A particle in a polyomino of 22 squares

· · · A · ·
· B C D E F
G H I J K L
M N O P Q R
S T U V · ·

A to V are unit squares. Bound the lowest eigenvalue λ of the continuum −∇² in the lettered region, with ψ = 0 on its walls. Which shared edges matter most to the lower bound?

Bounds are rounded outwards (lower ones down, upper ones up). Gaps and losses come from the printed bounds.

Enlarging the region lowers λ, so the enclosing 6×5 box gives λ ≥ π²(1/36 + 1/25) ≥ 0.6689. Rounding it into a disc of the same area 22 also lowers it (Faber–Krahn), so λ ≥ 2.4048²π/22 ≥ 0.8258. Along a wall-to-wall chord of length ℓ, the kinetic energy is at least π²/ℓ² per unit probability. Summed over the axis-parallel chords through a point, 1/ℓ² is 1/36 + 1/25 = 61/900 in J and P; 1/25 + 1/25 = 2/25 in D; 1/36 + 1/16 = 13/144 in H, I, N and O; 1/25 + 1/16 = 41/400 in B, C and V; 1/16 + 1/16 = 1/8 in T and U; 1/36 + 1/9 = 5/36 in G, K, L, M, Q and R; and no less in A, E, F and S. So λ ≥ 61π²/900 ≥ 0.6689.

The inscribed 5×3 rectangle BCDEFHIJKLNOPQR gives λ ≤ 34π²/225 ≤ 1.492. A better trial state mixes the normalized ground states of four rectangles, each extended by zero: u₁ on BCDEFHIJKLNOPQR (5×3, level 1.492), u₂ on BCDHIJNOPTUV (3×4, level 1.714), u₃ on GHIJMNOPSTUV (4×3, level 1.714) and u₄ on GHIJKLMNOPQR (6×2, level 2.742). Where they overlap, (∫uᵢuⱼ, ∫∇uᵢ·∇uⱼ) is (0.652, 0.661) for u₁u₂; (0.371, 0.0641) for u₁u₃; (0.771, 1.05) for u₁u₄; (0.794, 0.980) for u₂u₃; (0.696, 0.620) for u₂u₄; (0.657, 0.900) for u₃u₄. These are rounded to the safe side, and ψ = 10u₁ + u₂ + 7u₃ − u₄ has ∫ψ² ≥ 201.086 and ∫|∇ψ|² ≤ 238.716, so λ ≤ 1.188.

Hersch's method gives each shared edge its own number p, and adds p∫ψ² over that edge to the energy on one side and −p∫ψ² on the other, which changes nothing in total. Each square then separates into intervals with these Robin coefficients at their ends (∞ at walls), and λ is at least the lowest square's level. The table gives each interval's two coefficients and its ground state, with rounded constants and coordinates measured within the square, and adds up the exact levels, each rounded down.

square | x ends: ground state | y ends: ground state | level ≥
A | (∞, ∞): sin(πx) | (−2.99, ∞): sinh(2.97(1−y)) | 9.869 − 8.848 = 1.021
B | (∞, −0.46): sin(1.21x) | (−1.14, ∞): sinh(0.657(1−y)) | 1.455 − 0.432 = 1.023
C | (0.46, −0.21): cos(0.376x − 0.89) | (−0.69, ∞): sin(0.935(1−y)) | 0.141 + 0.874 = 1.015
D | (0.21, 0.58): cos(0.845x − 0.24) | (−0.61, 2.99): sin(0.554(1−y) + 0.18) | 0.714 + 0.307 = 1.021
E | (−0.58, 0.97): sinh(0.391(1−x) + 0.43) | (−0.57, ∞): sin(1.09(1−y)) | −0.153 + 1.184 = 1.031
F | (−0.97, ∞): sin(0.299(1−x)) | (−0.66, ∞): sin(0.976(1−y)) | 0.089 + 0.953 = 1.042
G | (∞, −1.36): sinh(1.08x) | (−0.14, ∞): sin(1.48(1−y)) | −1.161 + 2.179 = 1.018
H | (1.36, −0.39): sin(0.575x + 0.40) | (−0.09, 1.14): cos(0.832y + 0.11) | 0.330 + 0.692 = 1.022
I | (0.39, 0.05): cos(0.632x − 0.55) | (0.05, 0.69): cos(0.785y − 0.064) | 0.399 + 0.615 = 1.014
J | (−0.05, 0.41): cos(0.550x + 0.091) | (0.19, 0.61): cos(0.846y − 0.22) | 0.302 + 0.715 = 1.017
K | (−0.41, 1.04): sin(0.410(1−x) + 0.38) | (0.37, 0.57): cos(0.929y − 0.38) | 0.167 + 0.863 = 1.030
L | (−1.04, ∞): sinh(0.348(1−x)) | (0.62, 0.66): cos(1.07y − 0.52) | −0.121 + 1.154 = 1.033
M | (∞, −0.91): sin(0.515x) | (0.75, 0.14): cos(0.871y − 0.71) | 0.265 + 0.757 = 1.022
N | (0.91, −0.28): sin(0.556x + 0.55) | (0.77, 0.09): cos(0.845y − 0.74) | 0.308 + 0.714 = 1.022
O | (0.28, 0.19): cos(0.671x − 0.40) | (0.81, −0.05): cos(0.755y − 0.82) | 0.450 + 0.569 = 1.019
P | (−0.19, 0.84): cos(0.633x + 0.29) | (1.29, −0.19): sin(0.786y + 0.55) | 0.401 + 0.618 = 1.019
Q | (−0.84, 1.01): sinh(0.802(1−x) + 1.1) | (∞, −0.37): sin(1.29y) | −0.644 + 1.668 = 1.024
R | (−1.01, ∞): sinh(0.173(1−x)) | (∞, −0.62): sin(1.03y) | −0.031 + 1.057 = 1.026
S | (∞, −0.89): sin(0.568x) | (∞, −0.75): sin(0.845y) | 0.322 + 0.713 = 1.035
T | (0.89, −0.24): cos(0.598x − 0.98) | (∞, −0.77): sin(0.812y) | 0.357 + 0.659 = 1.016
U | (0.24, 0.25): cos(0.686x − 0.34) | (∞, −0.81): sin(0.741y) | 0.470 + 0.548 = 1.018
V | (−0.25, ∞): sin(1.39(1−x)) | (∞, −1.29): sinh(0.960y) | 1.941 − 0.923 = 1.018

Hence λ ≥ 1.014, set by I. Subdividing tightens this. Each row below uses the optimal p on its grid for the lower bound, and Rayleigh–Ritz with piecewise biquadratic functions for the upper one. Graded parts grow as 1:3:5:… from both ends.

parts per side | numbers p | functions | lower | upper | gap/upper | time
1 | 33 | 67 | 1.020 | 1.074 | 5.0% | 7 ms
2 equal | 154 | 309 | 1.039 | 1.068 | 2.7% | 20 ms
4 equal | 660 | 1321 | 1.052 | 1.066 | 1.3% | 50 ms
8 equal | 2728 | 5457 | 1.0589 | 1.0648 | 0.55% | 0.2 s
8 graded | 2728 | 5457 | 1.0612 | 1.0643 | 0.29% | 0.2 s
16 graded | 11088 | 22177 | 1.06333 | 1.06421 | 0.083% | 1.3 s

The certificate's 1.014 closes 79% of the gap between Faber–Krahn's 0.8258 and the upper bound 1.06421.

The undivided squares give 1.020 with optimal p. Here one edge at a time is held at p = 0, a plain Neumann cut, and the others are re-optimized.

edge | size of its best p | λ ≥ | loss
P–V | 1.29 | 0.937 | 0.083
A–D | 2.99 | 0.944 | 0.076
O–U | 0.81 | 0.951 | 0.069
C–I | 0.69 | 0.958 | 0.062
G–H | 1.36 | 0.961 | 0.059
B–H | 1.15 | 0.964 | 0.056
D–J | 0.61 | 0.968 | 0.052
P–Q | 0.84 | 0.971 | 0.049
M–N | 0.91 | 0.974 | 0.046
N–T | 0.77 | 0.977 | 0.043
K–L | 1.04 | 0.980 | 0.040
H–I | 0.40 | 0.992 | 0.028
J–K | 0.42 | 0.992 | 0.028
E–K | 0.57 | 0.998 | 0.022

No other edge costs more than the last row. The largest p, 2.99 at A–D, isn't the most needed: its two squares hold 4.5% of the best trial state, and those of P–V hold 11%.